Sums of squares for a spin-½ chain of period two with XIZ, ZX and XZ terms

Each cell n ∈ ℤ has two spins ½, with Pauli matrices (Xₙ, Yₙ, Zₙ) and (X′ₙ, Y′ₙ, Z′ₙ), and

H = Σₙ [XₙZₙ₊₁ + Z′ₙXₙ₊₁ − XₙZ′ₙ].

Bound the ground-state energy per cell, e, by writing H as a constant plus squares.

Bounds are rounded outwards (lower ones down, upper ones up), but values after ≈ are rounded to the nearest. Gaps come from the printed numbers.

Term by term, e ≥ −3. Anticommuting terms do better: (X₁Z₂ + Z′₁X₂)² = 2, which leaves −X₁Z′₁, so e ≥ −1 − √2 ≥ −2.415.

A square A†A has a nonnegative mean, and a Pauli string's lies in [−1, 1]. Write ≃ for equality once summed over translates.
A = 9 + 8Z′₁X₂ + 4X₁Z₂ has A†A = 161 + 144Z′₁X₂ + 72X₁Z₂.
B = 9 − 8X₂Z′₂ + 4X₁Z₂ has B†B = 161 − 144X₂Z′₂ + 72X₁Z₂ ≃ 161 − 144X₁Z′₁ + 72X₁Z₂.
The summand of H is then ≃ (1/144) A†A + (1/144) B†B − 161/72, so e ≥ −161/72 ≈ −2.2361.

Matrix-product states of bond dimension χ give e ≤ −2.215773 (χ = 2) and −2.215774 (χ = 4 to 32). From its unrounded means, the best has ⟨A†A⟩ = 1.464 and ⟨B†B⟩ = 1.464. With their weights these contribute 0.0102 + 0.0102 = 0.0204, which up to rounding is its excess over −161/72. The best product state found has −2.201835, which puts the correlation energy at about 0.013939. Gaps to −2.215774 below are fractions of that.

A semidefinite program finds the best squares built from all strings, of limited length, in a window of sites (ordered 1, 1′, 2, …), with leftover terms of H bounded by their size:

most factors | most sites spanned | window | strings | e ≥ | gap | time
1 | 1 | 4 | 13 | −2.599 | 27× | 0.02 s
1 | 1 | 12 | 37 | −2.599 | 27× | 0.03 s
2 | 2 | 4 | 40 | −2.2361 | 146% | 0.04 s
2 | 2 | 10 | 112 | −2.2185 | 20% | 0.05 s
2 | 3 | 6 | 100 | −2.21672 | 6.8% | 0.07 s
3 | 3 | 4 | 112 | −2.2361 | 146% | 0.04 s
3 | 3 | 6 | 208 | −2.21667 | 6.4% | 0.1 s
2 | 3 | 10 | 184 | −2.21608 | 2.2% | 0.2 s
3 | 3 | 8 | 304 | −2.215819 | 0.32% | 0.2 s
3 | 3 | 12 | 496 | −2.215777 | 0.022% | 0.8 s

So −2.215777 ≤ e ≤ −2.215774. The lower bound comes from the row (3, 3, 12), by a separate certificate that is not printed.

uncertified mean | best row's optimum | trial state
XₙZₙ₊₁ | −0.380 | −0.380
Z′ₙXₙ₊₁ | −0.918 | −0.918
XₙZ′ₙ | 0.918 | 0.918